A bulk donor with spin–orbit coupling along one axis, in a Zeeman field

In effective atomic units, H = ½p² + 0.4σ_yp_z − 0.05σ_z − 1/r, with Pauli matrices σ. Enclose E, the second level with L_z = m = 0 and even parity under z → −z combined with σ_z, in the 3D continuum.

Bounds, including intermediate ones, are rounded outwards (lower ones down, upper ones up). Gaps and percentages come from the printed numbers.

Without the attraction, H₀ has the lowest band ½p² − √((0.4p_z)² + 0.05²). At its minimum the spin makes an angle with the field whose cosine is 0.3125, and the energy is E₀ = −0.4²/2 − 0.05²/0.32 ≈ −0.08781.

Giving 0.275p² to the attraction puts its second level in this sector, n = 2, at −0.125/0.55. Then the band of H₀ − 0.275p² starts at −0.4²/0.9 − 0.45·0.05²/0.32 ≥ −0.1813. Together, E ≥ −0.4086.

To prove E ≥ ε, show that H − ε has at most one negative eigenvalue. For a share t of the kinetic energy, write H − ε = [t(p² + λ²)/2 − 1/r] + W. The bracket is diagonal in the Sturmians, which are Coulomb functions with the common exponent λ and ⟨1/r⟩ = 1. Its entries are tλn − 1, with n = radial nodes + ℓ + 1, so only the first few are negative. If W ≥ 0, then W ≥ WP(PWP)⁻¹PW for any projector P (Aronszajn), and with P on a few Sturmians that leaves a finite matrix.

Now P takes all Sturmians with n ≤ N. The upper bound is Rayleigh–Ritz's in the same shells, with its own λ, and both are checked in interval arithmetic.
N | functions | λ | t | lower | upper | gap/binding | seconds, given λ
2 | 3 | 0.75 | 0.5 | −0.315 | −0.175 | 0.99 | 0.009
3 | 6 | 0.7 | 0.43 | −0.255 | −0.215 | 0.28 | 0.009
5 | 15 | 0.7 | 0.387 | −0.2306 | −0.22848 | 0.015 | 0.01
7 | 28 | 0.7 | 0.38 | −0.229442 | −0.229368 | 5.2e-4 | 0.01
10 | 55 | 0.7 | 0.38 | −0.22940644 | −0.22940611 | 2.3e-6 | 0.01
14 | 105 | 0.7 | 0.38 | −0.22940632114 | −0.22940632099 | 1.1e-9 | 0.02
With E₀ = −0.0878125, the binding energy obeys 0.14159382099 ≤ E₀ − E ≤ 0.14159382114, and relative gaps use its lower end. The earlier lower bound falls short of the best upper one by 127% (shared kinetic energy).

Keeping only the lowest angular momenta, at N = 7 and the same λ, with t searched afresh:
max ℓ | its weight in ψ at N = 14 (uncertified) | lower | upper
0 | 0.7088 | −0.310 | −0.174
1 | 0.1717 | −0.266 | −0.214
2 | 0.0909 | −0.246 | −0.2250
3 | 0.0206 | −0.2316 | −0.2281
4 | 0.0066 | −0.22982 | −0.22908

The best Ritz function's moments (uncertified) are ⟨1/r⟩ ≈ 0.268, ⟨r⟩ ≈ 4.86, ⟨σ_yp_z⟩ ≈ −0.324 and ⟨σ_z⟩ ≈ 0.613.

Other levels, bounded the same way:
sector | level | lower | upper | level − E ≥ | ≤
m = 0, odd parity | 1 | −0.54507 | −0.54506 | −0.31567 | −0.31565
m = 1, even parity | 1 | −0.22509 | −0.22508 | 0.00431 | 0.00433
m = 1, odd parity | 1 | −0.20316 | −0.20315 | 0.02624 | 0.02626
m = 0, even parity | 1 | −0.61886 | −0.61885 | −0.38946 | −0.38944

Varying the Zeeman field:
Zeeman field | E₀ | binding at least | at most
0 | −0.08 | 0.12499 | 0.12501
0.025 | −0.08195 | 0.13356 | 0.13357
0.05 | −0.08781 | 0.14159 | 0.14160
0.1 | −0.11125 | 0.15317 | 0.15319
0.2 | −0.2 | 0.14956 | 0.14957
So the binding energy isn't monotonic in it.